Weighted clusters for the spin-1/2 ring-exchange model on the pendant-spin fluorite net, J = (1, 1, 0.5), K = 0.2

Spins 1/2 sit on the infinite fluorite net with one extra site hanging from every site. Its 3D cell has six sites (A, B1, B2, C, D1, D2), and B1(−1,0,0) is B1 shifted by (−1,0,0) cells. Each cell's eleven bonds form three symmetry classes:
class 1, J₁ = 1: A–B1, A–B1(−1,0,0), A–B1(0,−1,0), A–B1(0,0,1), A–B2, A–B2(1,0,0), A–B2(0,1,0), A–B2(0,0,−1) (making a connected net)
class 2, J₂ = 1: A–C (to the pendant sites, making dimers)
class 3, J₃ = 0.5: B1–D2, B2–D1 (to the pendant sites, making dimers)
H = Σ J Sᵢ·Sⱼ + K Σ R counts each bond once, with K = 0.2 and ħ = 1. Each cell has a term R on the rings A–B1(0,−1,0)–A(1,−1,0)–B2(1,0,0), A–B1–A(0,1,0)–B2(0,1,0), A–B1–A(1,0,0)–B2(1,0,0), A–B1(0,0,1)–A(0,0,1)–B2, A–B1(0,0,1)–A(0,1,1)–B2(0,1,0) and A–B1(0,0,1)–A(1,0,1)–B2(1,0,0). It is the cyclic permutation of the four spins plus its inverse. Bound the ground-state energy per site, e.

Bounds are rounded outwards (lower ones down, upper ones up). Gaps and percentages come from the printed numbers.

Let c₁, c₂, c₃ be the means of ⟨S·S⟩ over each class and r that of ⟨R⟩ over the rings. Then e = (4/3)c₁ + (1/6)c₂ + (1/6)c₃ + 0.2 r. One bond has S·S = −3/4, 1/4 at total spin 0, 1, with levels −0.75, 0.25 in classes 1 and 2; −0.375, 0.125 in class 3. R lies between −2 and 2. Term by term, e ≥ −(3/2) × 0.75 − (1/3) × 0.375 − 0.4 = −1.6500.

Any state bounds e from above. These repeat a unit along the given cell vectors, perhaps with commuting or disjoint gates on top, so that interval arithmetic can evaluate them on the infinite lattice.
optimized unit | repeated by | e ≤
six unentangled spins | (1,0,0) (0,1,0) (0,0,1) | −0.4166
one 16-site and two 1-site clusters | (1,0,0) (1,−1,1) (0,1,2) | −0.4599
one 16-site and two 1-site clusters joined by two 4-site and one 2-site gate | (1,0,0) (1,−1,1) (0,1,2) | −0.4757

For Anderson's cluster bound, spread one cell's total couplings, 8 for c₁, 1 for c₂, 1 for c₃ and 1.2 for r, over the matching terms in a cluster, to make an operator W. Averaged over its symmetry copies, ⟨W⟩ = 6e in the ground state, so e ≥ λ/6 for its lowest eigenvalue λ. The weights can be tuned, and other terms added with weights that cancel over equivalent places, since neither changes that average. These are five of 22 clusters tried with tuned weights, each the best trade-off of bound and simplicity in its size range, except III, picked as a weaker contrast:
I, a class-1 square with four of its 20 neighbours: A, B1, A(1,0,0), B2(1,0,0), D2, D1(1,0,0), C, C(1,0,0)
II, B1 with its five neighbours and five further sites: B1, A, D2, C, A(1,0,0), A(0,1,0), A(0,0,−1), B2(1,0,0), B2(0,1,0), B2(0,0,−1), B2
III, a class-1 square with eight of its 20 neighbours: A, B1, A(1,0,0), B2(1,0,0), D2, D1(1,0,0), C, C(1,0,0), B2, B1(1,0,0), B1(−1,0,0), B2(2,0,0)
IV, B1 with its five neighbours and seven further sites: B1, A, D2, C, A(1,0,0), A(0,1,0), A(0,0,−1), B2(1,0,0), B2(0,1,0), B2(0,0,−1), B2(1,1,0), B2(1,0,−1), B2(0,1,−1)
V, B1 with its five neighbours and ten further sites: B1, D2, A, A(1,0,0), A(0,1,0), A(0,0,−1), C, C(1,0,0), C(0,1,0), C(0,0,−1), B2(1,0,0), B2(0,1,0), B2(0,0,−1), B2(1,1,0), B2(1,0,−1), B2(0,1,−1)

The table has certified lower bounds on e, with the number of free weights in brackets. The gap is from a row's best bound to the best trial state's energy, relative to 0.5257, that state's depth below the infinite-temperature energy 0.05.
cluster | sites | bonds by class | equal weights | tuned weights | added pair terms | added four-site terms | gap | seconds
I | 8 | 4+2+2 | −0.8066 | none free | none free | none free | 63% | <0.1
II | 11 | 11+1+1 | −0.7563 | −0.6354 (4) | −0.6271 (9) | −0.5949 (43) | 23% | 2
III | 12 | 8+2+2 | −0.7670 | −0.7624 (1) | −0.7502 (3) | −0.7417 (13) | 51% | 0.7
IV | 13 | 16+1+1 | −0.6886 | −0.5998 (5) | −0.5849 (14) | not run | 21% | 2
V | 16 | 16+4+1 | −0.6598 | −0.5814 (1) | −0.5695 (2) | not run | 18% | 15
On V, tuned weights close 43% of the gap from −0.6598 and added pair terms 6.5%. The 11 sites of II beat the 12 of III by 0.1468.

Number the sites of V from 1 to 16. Each row's terms share its weight evenly.
for | terms | equal weight | mean in a ground state of that W | tuned weight
c₁ | 1–3, 1–4, 1–5, 1–6 | 2 | −0.032 | 5
c₁ | 3–11, 3–12, 3–13, 4–11, 4–14, 4–15, 5–12, 5–14, 5–16, 6–13, 6–15, 6–16 | 6 | −0.361 | 3
c₂ | 3–7, 4–8, 5–9, 6–10 | 1 | −0.226 | 1
c₃ | 1–2 | 1 | −0.664 | 1
r | 3–1–4–11, 3–1–5–12, 5–1–4–14, 6–1–3–13, 6–1–4–15, 6–1–5–16 | 1.2 | −0.701 | 1.2
Equal weights let c₁ be −0.361 on 3–11 but −0.032 on the equivalent 1–3. Tuning gives these two terms the weights 0.25 and 1.3, and both means become −0.275 in a mixture of the tuned W's lowest states. For total Sᶻ = 1, 2, 3, 4, 5, W's lowest levels are −3.4882, −3.4882, −3.4882, −3.2038, −2.8247, and no other sector goes below the least of them. With these rounded weights, interval Cholesky factorization proves W ≥ −3.4883, so e ≥ −0.5814.

That optimum still tells apart operators that the lattice makes equivalent. Added terms equalize the set below.
added terms | mean beforehand | weight
S·S on 1–7, 1–8, 1–9, 1–10 | 0.147 | −1.1
S·S on 7–11, 7–12, 7–13, 8–11, 8–14, 8–15, 9–12, 9–14, 9–16, 10–13, 10–15, 10–16 | 0.228 | 1.1
The five earlier weights are now 4.8, 3.2, 1, 1, 1.2. With this rounding, W ≥ −3.4179, so e ≥ −0.5697, a gain of 0.0117. The table's −0.5695 comes from a separate certificate, with the weights tuned to seven decimals.

The best lower bound is the table's entry for V with added pair terms, whose certificate isn't printed. So −0.5695 ≤ e ≤ −0.4757, which is 0.0591 to 0.1529 below the unentangled state's −0.4166.
uncertified mean | optimum of cluster V | best trial state | difference × coefficient in e
c₁ | −0.2760 | −0.2654 | 0.0141
c₂ | −0.3124 | −0.3593 | −0.0078
c₃ | −0.3633 | −0.3551 | 0.0014
r | −0.4444 | −0.0139 | 0.0861
The last column adds up to 0.0938, which is cluster V's gap.

Retuning cluster IV, without added terms, at other values of K gives these bounds, beside its uncertified means:
K | e ≥ | c₁ | c₂ | c₃ | r
−0.4 | −0.8036 | −0.33 | −0.25 | −0.15 | 0.74
−0.2 | −0.6649 | −0.34 | −0.28 | −0.23 | 0.62
0 | −0.5727 | −0.33 | −0.39 | −0.38 | 0.22
0.4 | −0.7583 | −0.19 | −0.37 | −0.21 | −1.02
0.6 | −0.9788 | −0.16 | −0.31 | −0.14 | −1.15
1 | −1.4511 | −0.15 | −0.23 | −0.07 | −1.20
Used as a trial state at another K, the original ground state has energy e + (r)(K − 0.2), which can't be below that row's bound. Since e ≤ −0.4757, K = 1 gives r ≥ (−1.4511 + 0.4757)/0.8 ≥ −1.220 and K = −0.2 gives r ≤ (−0.6649 + 0.4757)/(−0.4) ≤ 0.473.